Casimir bounds for Ni₃Cu as a square with coupled diagonals

Sites 1, 2, 3 are Ni²⁺ (s = 1); site 4 is Cu²⁺ (s = 1/2). H = Σ J Sᵢ·Sⱼ over 6 bonds (model values, cm⁻¹):
J = 60 on 2–4
J = 20 on 1–4, 3–4
J = 8 on 1–3
J = 4 on 1–2, 2–3
Bound E₀, the lowest of its 54 energies, by splitting H into solvable pieces.

Bounds are rounded outwards (lower ones down, upper ones up). Gaps come from the printed bounds.

If H is a sum of pieces, E₀ is at least the sum of their lowest eigenvalues. S(A) sums the spins on the sites A, so S(A)² = Σ s(s+1) + 2Σ Sᵢ·Sⱼ. Two such spins of sizes a and b, coupled to c (written a ⊗ b → c), have S(A)·S(B) = [c(c+1) − a(a+1) − b(b+1)]/2. Images are under (1 3).

Minimizing each bond, E₀ ≥ −2×4×1×(1 + 1) − 8×1×(1 + 1) − 2×20×(1/2)×(1 + 1) − 60×(1/2)×(1 + 1) = −132. That would need S₁·S(2,3,4) = −2×2 − 1 = −5, below its minimum −3.5.

A star is a site with some of its neighbours. A linear program shares the couplings among stars:
  4 S₁·S(2,3) ≥ −4×1×(2 + 1) = −12; likewise S₃·S(1,2)
  20 S₄·S(1,2) ≥ −20×(1/2)×(2 + 1) = −30; likewise S₄·S(2,3)
  20 S₂·S₄ ≥ −20×(1/2)×(1 + 1) = −20
Pairs in several pieces get their full J: 2×4 = 8 on 1–3; 3×20 = 60 on 2–4 (and pairs equivalent by symmetry). So E₀ ≥ −2×12 − 2×30 − 20 = −104. No weights do better: ⟨Sᵢ·Sⱼ⟩ = −1 on 1–2, 2–3, 2–4; −2 on 1–3; −0.5 on 1–4, 3–4 obeys all such inequalities at this energy. But it makes S(1,2,3,4)² = 6.75 + 2×(−3×1 − 2 − 2×0.5) = −5.25, below its minimum 0.75.

Adding triangles and tetrahedra:
  2 S(1,2,3,4)² ≥ 2×(1/2)×(3/2) = 1.5
  2 S(1,3,4)² ≥ 2×(1/2)×(3/2) = 1.5
  12 S₄·S(1,2) ≥ −12×(1/2)×(2 + 1) = −18; likewise S₄·S(2,3)
  32 S₂·S₄ ≥ −32×(1/2)×(1 + 1) = −32
Pairs in several pieces get their full J: 2×4 = 8 on 1–3; 12 + 2×4 = 20 on 1–4; 32 + 2×12 + 4 = 60 on 2–4 (and pairs equivalent by symmetry). Subtract the squares' s(s+1) terms, 10×2 + 4×0.75 = 23. So E₀ ≥ 1.5 + 1.5 − 2×18 − 32 − 23 = −88. Bicliques such as S(1,2)·S(3,4) gain nothing.

S(A)², S(B)² and S(A)·S(B) commute, so mixed pieces are solvable too, bonded or not:
  16 S₄·S(1,2,3) + 2 S(1,2,3)² is least at 1/2 ⊗ 2 → 3/2: 16×(−1.5) + 2×6 = −12
  2 S(1,3,4)² ≥ 2×(1/2)×(3/2) = 1.5
  44 S₂·S₄ ≥ −44×(1/2)×(1 + 1) = −44
Pairs in several pieces get their full J: 2×4 = 8 on 1–3; 16 + 4 = 20 on 1–4; 44 + 16 = 60 on 2–4. Subtract the squares' s(s+1) terms, 2×0.75 + 10×2 = 21.5. So E₀ ≥ −12 + 1.5 − 44 − 21.5 = −76.

Any state's mean energy bounds E₀ from above. A collinear state with 2, 3 down frustrates 1–4, 2–3 and gives −30 − 10 − 8 − 4 + 4 + 10 = −38. In a coupled state Sᵢ acts as gᵢS(A) (projection theorem), with g = 1 at first. Joining A to B adds the energy K times the product S(A)·S(B), where K = Σ J gᵢgⱼ over the bonds between them:
  S₁ with S₃, 1 ⊗ 1 → 0: product (0 − 2 − 2)/2 = −2, K = 8, energy −16.
  S₂ with S₄, 1 ⊗ 1/2 → 1/2: product (0.75 − 2 − 0.75)/2 = −1, K = 60, energy −60.
So E₀ ≤ −16 − 60 = −76, with S = 1/2 carried by S(2,4).

method | certified E₀ | relative gap to −76.000
6 bonds | ≥ −132.000 | 74%
+ 16 stars | ≥ −104.000 | 37%
+ 5 triangles and tetrahedra | ≥ −88.000 | 16%
+ 3 bicliques | ≥ −88.000 | 16%
3 pieces as above | ≥ −76.000 | 0
SDP, ⟨O†O⟩ ≥ 0 for O linear in the spins (4 moments, <0.1 s) | ≥ −97.988 | 29%
SDP, O quadratic (13 moments, <0.1 s) | ≥ −76.0001 | <0.001%
collinear | ≤ −38.000 | 50%
coupled | ≤ −76.000 | 0

The bounds meet: E₀ = −76 cm⁻¹ exactly, and the coupled state minimizes every piece of the last split at once.